Intermediate Hamiltonians for the Morse potential

In the continuum in three dimensions, H = −∇² + V(r) (ħ = 1, mass ½), with V(r) = 300(5e^(−2r) − 2e^(−r)). Bound the lowest level E with ℓ = 0 and with ℓ = 1, by splitting off a solvable Coulomb Hamiltonian H₀ and projecting the rest on N functions. Errors, in brackets, are relative to the binding energy.

Bounds are rounded outwards (lower ones down, upper ones up), and the Sturmians' κ and Z in the safe direction. Errors come from the printed numbers.

Write H = H₀ + W with W > 0. By Cauchy–Schwarz, W ≥ Σ|i⟩(B⁻¹)ᵢⱼ⟨j| for any N functions, where Bᵢⱼ = ⟨i|1/W|j⟩. Bazley takes H₀'s lowest eigenstates, so the levels are bounded below by those of an N×N matrix, but capped at the first level of H₀ that is left out. Ritz's upper bound uses ⟨i|W|j⟩ in place of B⁻¹. Integrals and eigenvalues are enclosed in interval arithmetic, and errors are measured from the middle of a validated node count's interval. The tables give that matrix's lowest eigenvalue, the cap, and the resulting bounds.

For ℓ = 0, −52.51 < E < −52.50, and the next level is between −39.02 and −39.01. The base potential −114/r leaves W = 114/r − 600e^(−r) + 1500e^(−2r). H₀'s levels begin −3249, −812.25 and −361, and its first two reduced radial functions are r e^(−57r) and (1 − 57r/2)r e^(−57r/2). In the first, ⟨1/W⟩ ≈ 0.000186570, whose inverse 5359.92 replaces ⟨W⟩ ≈ 7337.26. For N = 2, with normalized functions, B ≈ [[0.000186570, −0.0000532639], [−0.0000532639, 0.000558295]] and B⁻¹ ≈ [[5509.99, 525.679], [525.679, 1841.32]].
N | matrix's lowest | cap | lower | Ritz | lower, next level
1 | 2110.9 | −812.25 | −813 (1450%) | 4089 (7890%) | −813 (1980%)
2 | 835.2 | −361 | −361 (588%) | 894 (1800%) | −361 (825%)
3 | 502.5 | −3249/16 | −204 (289%) | 542 (1130%) | −204 (423%)
4 | 248.6 | −129.96 | −130.0 (148%) | 291 (654%) | −130.0 (233%)
6 | −26.75 | −3249/49 | −66.4 (26%) | 3.5 (107%) | −66.4 (70%)
The cap sets the lower bound on E at N = 1, 2, 3, 4 and 6.

Bound Coulomb states are not complete, but the Sturmians Sₙ, which are r e^(−κr) times Laguerre polynomials orthonormal in the weight 1/r, are. With a base −Z/r, they make H₀ + κ² diagonal, with entries 2κ(n + 1) − Z for n = 0, 1, …. Projecting W on Sₙ/r then proves E ≥ −κ² if that diagonal plus B⁻¹ is positive, and no omitted entry is negative. Any Z ≥ 108 keeps W positive, and Z is taken about as large as the omitted entries allow. The Ritz column uses its own κ, at which −κ² is its result. For N = 1, κ = 28.5 and Z = 114 give the entries −57 and 0, and B⁻¹ ≈ 139.615 lifts the first to 83. For N = 2, κ = 19 and Z = 114 give the entries −76, −38 and 0. Then B ≈ [[0.00668952, 0.000869757], [0.000869757, 0.00595149]], and the sum [[76.3830, −22.2694], [−22.2694, 133.280]] has determinant 9700.
N | κ | Z | lower | Sturmian Ritz | time
1 | 28.5 | 114 | −813 (1450%) | none found | 0.1 s
2 | 19 | 114 | −361 (588%) | −5.5 (90%) | 0.4 s
3 | 14.25 | 114 | −204 (289%) | −13.8 (74%) | 0.7 s
4 | 11.4 | 114 | −130.0 (148%) | −23.8 (55%) | 1.0 s
6 | 8.15 | 114 | −66.5 (27%) | −42.5 (19%) | 1.8 s
From below, these Sturmians don't beat the best result with six bound states.

For ℓ = 1, −51.772 < E < −51.771, and the next level is between −38.36 and −38.35. With the base −114/r, H₀'s levels begin −812.25, −361 and −3249/16, and its first two reduced radial functions are r²e^(−57r/2) and (1 − 19r/2)r²e^(−19r). In the first, ⟨1/W⟩ ≈ 0.000487115, whose inverse 2052.90 replaces ⟨W⟩ ≈ 2336.90. For N = 2, with normalized functions, B ≈ [[0.0004871151, −0.0001246530], [−0.0001246530, 0.001004085]] and B⁻¹ ≈ [[2120.26, 263.222], [263.222, 1028.61]].
N | matrix's lowest | cap | lower | Ritz | lower, next level
1 | 1240.7 | −361 | −361 (597%) | 1525 (3050%) | −361 (841%)
2 | 573.3 | −3249/16 | −204 (294%) | 628 (1310%) | −204 (432%)
3 | 274.8 | −129.96 | −130.0 (151%) | 322 (722%) | −130.0 (239%)
4 | 80.8 | −90.25 | −90.3 (74%) | 124 (340%) | −90.3 (135%)
6 | −52.804 | −3249/64 | −52.9 (2.2%) | −40.2 (22%) | −50.8 (32%)
The cap sets the lower bound on E at N = 1, 2, 3 and 4.

With Sturmians, the entries are 2κ(n + 2) − Z. For N = 1, κ = 19 and Z = 114 give the entries −38 and 0, and B⁻¹ ≈ 177.825 lifts the first to 140. For N = 2, κ = 14.25 and Z = 114 give the entries −57, −28.5 and 0. Then B ≈ [[0.00525809, 0.000589991], [0.000589991, 0.00515730]], and the sum [[135.656, −22.0397], [−22.0397, 167.921]] has determinant 22000.
N | κ | Z | lower | Sturmian Ritz | time
1 | 19 | 114 | −361 (597%) | none found | 0.1 s
2 | 14.25 | 114 | −204 (294%) | −11.6 (78%) | 0.4 s
3 | 11.4 | 114 | −130.0 (151%) | −21.9 (58%) | 0.7 s
4 | 9.5 | 114 | −90.3 (74%) | −32.2 (38%) | 1.1 s
6 | 7.231 | 115 | −52.29 (1.0%) | −47.6 (8.1%) | 1.9 s
From below, six Sturmians beat the best result with six bound states.